A three-state model of the C2–C3 π bond order in azete, bounded by hand

Azete, C₃H₃N, is the planar ring N–CH–CH–CH, numbered 1 to 4 in that order. The ring atoms lie on a circle in the yz plane, with z pointing from its centre to N1 and numbers increasing from +z towards +y, and outside bonds are radial. It has N1–C2 = 1.28, C2–C3 = 1.55, C3–C4 = 1.34, C4–N1 = 1.55 and C–H = 1.09 Å. Take the Coulomb Hamiltonian Ĥ of 4 π electrons (24 more are frozen) in 4 orbitals: π₁² π₂² of Hartree–Fock (RHF) in cc-pVDZ, and the 2 virtual π combinations closest to the STO-3G space. A is the C2–C3 π bond order, ½(u†v + v†u) summed over spin, for their atomic p_x orbitals u and v. Atomic orbitals are the valence STO-3G functions, projected on the active orbitals and Löwdin-orthogonalized.

Keep only the RHF determinant Φ and the normalized parts π₁ π₂ → π₃ π₄ of ĤΦ and π₂ → π₄ of AΦ. In that order, rounding defines a finite model. With rows separated by semicolons, the energy above Φ's, in 0.01 Eh, is
H = [0, 15, 0; 15, 101, −2; 0, −2, 48],
and A = 0.0282 + 0.01B, with
B = [0, 0, 35; 0, −3, −25; 35, −25, −5].
Enclose ⟨B⟩ in the lowest eigenvector ψ of H, whose eigenvalue is E₀. Bounds are rounded outwards.

The bounds on s² and 2sΔ, and the second proof's energy U, are rounded up before they are used. Widths and the percentage come from the printed numbers.

Without its first row and column, H has Gershgorin discs that start at 101 − 2 = 99 and 48 − 2 = 46. By interlacing, its second eigenvalue is at least β = 46. The discs of B give −65 ≤ B ≤ 55. A trial vector with mean energy U and variance σ² is within an angle of ψ whose sine s obeys s² ≤ σ²/(σ² + (β − U)²). If B has mean b and variance Δ² in it, splitting ψ along and across it gives b − 2sΔ − s²(b + 65) ≤ ⟨B⟩ ≤ b + 2sΔ + s²(55 − b).

Φ itself has U = b = 0, σ² = 15² = 225 and Δ² = 35² = 1225. So s² ≤ 225/(225 + 46²) ≈ 0.0962, 2sΔ ≤ 21.8, and ⟨B⟩ lies in [−29, 28].

First-order perturbation theory gives (1, −15/101, 0/48), and 20 times that rounds to v = (20, −3, 0). Then v·v = 409, Hv = (−45, −3, 6) and Bv = (0, 9, 775), so U = −891/409 ≈ −2.178484, σ² = 2070/409 − U² ≈ 0.31533, b = −27/409 ≈ −0.066 and Δ² = 600706/409 − b² ≈ 1469. So s² ≤ 0.31533/(0.31533 + 48.178²) ≈ 0.000136, 2sΔ ≤ 0.894, and ⟨B⟩ lies in [−1.0, 0.9].

Correcting each entry but the first by its residual over H_ii − U gives (20, −3 + 9.5/103.2, −6/50.2), and 5 times that rounds to v = (100, −15, −1). Then v·v = 10226, Hv = (−225, −13, −18) and Bv = (−35, 70, 3880), so U = −22287/10226 ≈ −2.179445, σ² = 51118/10226 − U² ≈ 0.24885, b = −8430/10226 ≈ −0.824 and Δ² = 15060525/10226 − b² ≈ 1472. So s² ≤ 0.24885/(0.24885 + 48.179²) ≈ 0.000108, 2sΔ ≤ 0.798, and ⟨B⟩ lies in [−1.7, 0.0].

Correcting each entry but the first by its residual over H_ii − U gives (100, −15 + 45.7/103.2, −1 + 20.2/50.2), and 5 times that rounds to v = (500, −73, −3). Then v·v = 255338, Hv = (−1095, 133, 2) and Bv = (−105, 294, 19340), so U = −557215/255338 ≈ −2.18226429, σ² = 1216718/255338 − U² ≈ 0.0028496, b = −131982/255338 ≈ −0.517 and Δ² = 374133061/255338 − b² ≈ 1465. So s² ≤ 0.0028496/(0.0028496 + 48.182²) ≈ 1.23×10⁻⁶, 2sΔ ≤ 0.0849, and ⟨B⟩ lies in [−0.61, −0.43].

A second proof needs no gap. If H + λB − L is positive, its mean in ψ gives λ⟨B⟩ ≥ L − E₀ ≥ L − U, with U = −2.18226 from the last v. Each L is just under the lowest eigenvalue of H + λB, found numerically, at the best of 12 round λ of each sign. For λ = 0.001 and L = −2.18283 that matrix is [2.18283, 15, 0.035; 15, 103.17983, −2.025; 0.035, −2.025, 50.17783]. Eliminating from the last row up, exactly but shown rounded, leaves [2.182806, 15.001412; 15.001412, 103.098108], and finally 2.182806 − 15.001412²/103.098108 ≈ 7×10⁻⁶. All pivots are positive, so ⟨B⟩ ≥ (−2.18283 + 2.18226)/0.001 = −0.57.

For λ = −0.001 and L = −2.18183 that matrix is [2.18183, 15, −0.035; 15, 103.18483, −1.975; −0.035, −1.975, 50.18683]. Eliminating from the last row up, exactly but shown rounded, leaves [2.181806, 14.998623; 14.998623, 103.107108], and finally 2.181806 − 14.998623²/103.107108 ≈ 1×10⁻⁵. All pivots are positive, so ⟨B⟩ ≤ (−2.18183 + 2.18226)/(−0.001) = −0.43.

The second proof's interval is 1.3 times narrower than the first proof's best. Together they put ⟨B⟩ in [−0.57, −0.43], and this model's ⟨A⟩ in [0.0225, 0.0239]. Diagonalization (uncertified) gives E₀ = −2.18229, a second eigenvalue of 47.9 against β = 46, and ⟨B⟩ = −0.501, of whose size the width is 28%. With all ¹A′ states of these orbitals, ⟨A⟩ would be 0.046; the bounds cover neither the truncation nor the rounding.